Stability against breakup of a negative biexciton with hole mass 10 and electron mass 1 in a plane

Five point charges move in a continuous plane, with H = Σ pᵢ²/2mᵢ + Σᵢ<ⱼ qᵢqⱼ/rᵢⱼ and ħ = 1. Particles 1 to 5 have charges +1, +1, −1, −1, −1 and masses 10, 10, 1, 1, 1. E is the bottom of the spectrum, at zero total momentum. No exclusion principle is imposed, as if identical particles were bosons or all had different internal states. Labels such as 13 name groups of particles. Is there a bound state, and by how much?

All bounds are rounded outwards (lower ones down, upper ones up). Percentages come from the printed numbers and, except the first trial function's, are rounded down.

By the HVZ theorem the continuum starts at the lowest breakup into two fragments. A trial energy proves binding only against lower bounds on those. A fragment with no attraction counts as 0, and a pair with attraction −g/r and ν = 1/mᵢ + 1/mⱼ has −2g²/ν. Triples are bounded below by a verified local energy (Barta) or by their pairs, and quadruples by a splitting into triples. Upper bounds come from Gaussians or from their own breakups. Rounded outwards:
13, 14, 15, 23, 24, 25: g = 1, ν = 1.1, energy [−1.8182, −1.8181]
123, 124, 125: [−2.2270, −2.2099], at least 21% below its pair 13
134, 135, 145, 234, 235, 245: [−2.0426, −2.0295], at least 11% below its pair 13
1234, 1235, 1245: [−5.2378, −4.2298]
1345, 2345: [−2.7336, −2.0295]

The breakups, up to symmetry, are:
fragments | their charges | energy
1234 + 5 | 0, −1 | [−5.2378, −4.2298]
134 + 25 | −1, 0 | [−3.8608, −3.8476]
123 + 45 | +1, −2 | [−2.2270, −2.2099]
1345 + 2 | −2, +1 | [−2.7336, −2.0295]
345 + 12 | −3, +2 | 0
The lowest is 1234 + 5.

A first trial function is exp(−Σ aᵢⱼrᵢⱼ²), with a₁₃ = a₁₄ = a₁₅ = a₂₃ = a₂₄ = a₂₅ = 0.35 and the rest zero. Its kinetic energy is Σaν ≈ (6 × 0.35 × 1.1) ≈ 2.31. Each ⟨1/r⟩ is √(2π/Ω), where Ω is the pair's resistance in a network of conductances aᵢⱼ: Ω₁₂ = 1.905, Ω₁₃ = Ω₁₄ = Ω₁₅ = Ω₂₃ = Ω₂₄ = Ω₂₅ = 1.905, Ω₃₄ = Ω₃₅ = Ω₄₅ = 2.857. The potential energy is 1.816 − 6 × 1.816 + 3 × 1.483 ≈ −4.63. The total, about −2.32, is 56% short of −5.2378.

Sums of such Gaussians, symmetrized and with every aᵢⱼ locally optimized as a random search adds terms, under a growing cap on their widths, give in ball arithmetic the upper bounds U. Margins are relative, and rounded down.
Gaussians | U | margin below −5.2378 | below −4.2298 (no proof) | seconds
1 | −3.76 | −28.3% | −11.2% | 0.03
4 | −4.51 | −13.9% | 6.62% | 0.2
12 | −4.71 | −10.1% | 11.3% | 1.0
35 | −4.7441 | −9.43% | 12.1% | 3.3
100 | −4.7503 | −9.31% | 12.3% | 12
300 | −4.7509 | −9.30% | 12.3% | 73

The best U is 0.52 below the fragments' own upper bound, but two upper bounds prove nothing. Binding stays unproved until 1234 + 5 can be shown to lie above −4.7509. A separate splitting of H into triples gives E ≥ −7.842, so the binding energy is at most 3.62.

In the last trial state (⟨1/r⟩ is rounded so as to raise the energy, and ⟨r⟩ is uncertified):
pairs | qᵢqⱼ | ⟨1/r⟩ | ⟨r⟩ | ⟨r⟩ of the pair alone
12 | +1 | 1.9467 | 0.662 | –
13, 14, 15, 23, 24, 25 | −1 | 2.6286 | 0.783 | 0.550
34, 35, 45 | +1 | 1.4410 | 1.12 | –